Replacing the long-range repulsion in an acyclic C₁₂H₁₄ non-Kekulé diradical by a short-range lower bound

The molecule is C₁₂H₁₄, with the SMILES [CH2]C=CC(C=CC=C)=CC([CH2])=C. Its 12 carbons, numbered in that order, have one π orbital each, and the 11 bonds are 1–2–…–8, 9–10–11, 4–9 and 10–12. The Hamiltonian is H = −t Σ hᵢⱼ + U Σ nᵢ↑nᵢ↓ + Σ Vᵢⱼ(nᵢ − 1)(nⱼ − 1), where hᵢⱼ = Σσ (c†ᵢσ cⱼσ + h.c.) hops along a bond. Here t = 2.4 eV and U = 8 eV. The geometry is idealized as flat, with bonds of 1.4 Å and 120° angles; 1–2–3–4, 2–3–4–5, 9–4–5–6, 3–4–9–10, 4–5–6–7, 5–6–7–8 and 4–9–10–12 are trans. The last sum has each pair of atoms once. At r Å apart, Vᵢⱼ is the screened form U/(2√(1 + 0.6117r²)) rounded to 0.01 eV, which at the shortest distances gives 2.70 eV at 1.40 Å, 1.87 eV at 2.42 Å and 1.66 eV at 2.80 Å.

E₀ is the lowest energy of this finite Pariser–Parr–Pople model with 12 π electrons. How much of the repulsion can a short-range model keep, while staying below it as an operator?

Bounds are rounded outwards (lower ones down, upper ones up), and the uniform repulsion W is rounded down. Errors come from the printed numbers.

Up to one-body terms the repulsion is ½Σᵢⱼ Vᵢⱼnᵢnⱼ, with Vᵢᵢ = U. Some of its rows are:
atom 1: 8.00, 2.70, 1.87, 1.31, 1.02, 0.98, 0.78, 0.72, 1.16, 0.89, 0.78, 0.78
atom 2: 2.70, 8.00, 2.70, 1.87, 1.31, 1.16, 0.89, 0.78, 1.66, 1.16, 0.98, 0.98
atom 3: 1.87, 2.70, 8.00, 2.70, 1.87, 1.66, 1.16, 0.98, 1.87, 1.31, 1.16, 1.02
atom 4: 1.31, 1.87, 2.70, 8.00, 2.70, 1.87, 1.31, 1.02, 2.70, 1.87, 1.66, 1.31
atom 5: 1.02, 1.31, 1.87, 2.70, 8.00, 2.70, 1.87, 1.31, 1.87, 1.66, 1.87, 1.16
atom 6: 0.98, 1.16, 1.66, 1.87, 2.70, 8.00, 2.70, 1.87, 1.31, 1.16, 1.31, 0.89

Put xᵢ = nᵢ − 1, so that Σxᵢ = 0; all eigenvalues below are on such neutral vectors. If V − W is positive semidefinite on them, dropping ½x·(V − W)x can only lower the energy. This is Onsager's argument, and it leaves the repulsion W and a one-body potential. The simpler model's ground state, tried in the full H, also gives an upper bound. A uniform on-site W can be as large as V's least eigenvalue, 4.651 eV, whose charge pattern is (0.06, −0.23, 0.37, −0.60, 0.35, −0.22, 0.08, −0.03, 0.40, −0.31, 0.06, 0.08). With W = 4.65 eV, the dropped term's mean in H's numerical ground state is spread over V's eigenvectors as follows.

eigenvalue v | ⟨x²⟩ along it | ½(v − 4.65)⟨x²⟩
4.651 | 0.5514 | 0.0003
4.808 | 0.4935 | 0.039
4.952 | 0.5014 | 0.076
5.025 | 0.4566 | 0.086
5.391 | 0.4273 | 0.158
5.724 | 0.2884 | 0.155
6.012 | 0.2152 | 0.147
6.377 | 0.2046 | 0.177
7.878 | 0.1443 | 0.233
9.965 | 0.0496 | 0.132
10.578 | 0.0470 | 0.139

A small semidefinite program then chooses, for each of three ranges, a W that is positive semidefinite on neutral vectors and makes that mean nearly least, and V − W ⪰ 0 is checked exactly after rounding. The longest-ranged W is not shown. The table has each entry where some W isn't 0.

atom or pair | V | W on-site | W up to one bond
1 | 8.00 | 5.94 | 6.45
2 | 8.00 | 4.17 | 5.69
3 | 8.00 | 5.09 | 5.35
4 | 8.00 | 4.10 | 5.18
5 | 8.00 | 4.79 | 4.96
6 | 8.00 | 4.72 | 5.34
7 | 8.00 | 4.43 | 5.88
8 | 8.00 | 5.72 | 6.04
9 | 8.00 | 5.27 | 5.56
10 | 8.00 | 4.13 | 5.59
11 | 8.00 | 5.74 | 5.97
12 | 8.00 | 6.10 | 5.61
1–2 | 2.70 | 0 | 0.90
2–3 | 2.70 | 0 | 0.33
3–4 | 2.70 | 0 | 0.38
4–5 | 2.70 | 0 | 0.28
4–9 | 2.70 | 0 | 0.33
5–6 | 2.70 | 0 | 0.25
6–7 | 2.70 | 0 | 0.50
7–8 | 2.70 | 0 | 0.80
9–10 | 2.70 | 0 | 0.49
10–11 | 2.70 | 0 | 0.66
10–12 | 2.70 | 0 | 0.46

Each interacting model's energy is certified by Barta's inequality in Lieb's cone of spin-reflection-positive states, in about 4.7 s. The best determinant found, with Sᶻ = 1, gives −18.812 eV, which is 1.853 eV above the last row's upper bound. Errors are measured from that bound, as shares of this correlation energy.

W | largest eigenvalue of V − W | dropped term's mean in H's state | Σ⟨nᵢ↑nᵢ↓⟩ in the simpler model | E₀ ≥ | E₀ ≤ | lower bound's error
none (Hartree) | 10.58 | 9.198 | degenerate | −32.887 | – | 660%
uniform on-site | 5.93 | 1.342 | 1.86 | −22.120 | −20.536 | 79%
on-site | 5.65 | 0.951 | 1.80 | −21.690 | −20.580 | 55%
up to one bond | 4.00 | 0.516 | 1.76 | −21.208 | −20.636 | 29%
up to two bonds | 1.83 | 0.274 | 1.72 | −20.946 | −20.657 | 15%
all of V | 0.00 | 0.000 | 1.69 | −20.666 | −20.665 | –

Cutting V off in the fluctuations x, while keeping the one-body potential, isn't safe. Taking U alone or U and the bonds' Vᵢⱼ as W leaves least eigenvalues of −3.35 and −3.96 eV in V − W, and gives energies of about −16.879 and −20.446 eV, both above E₀.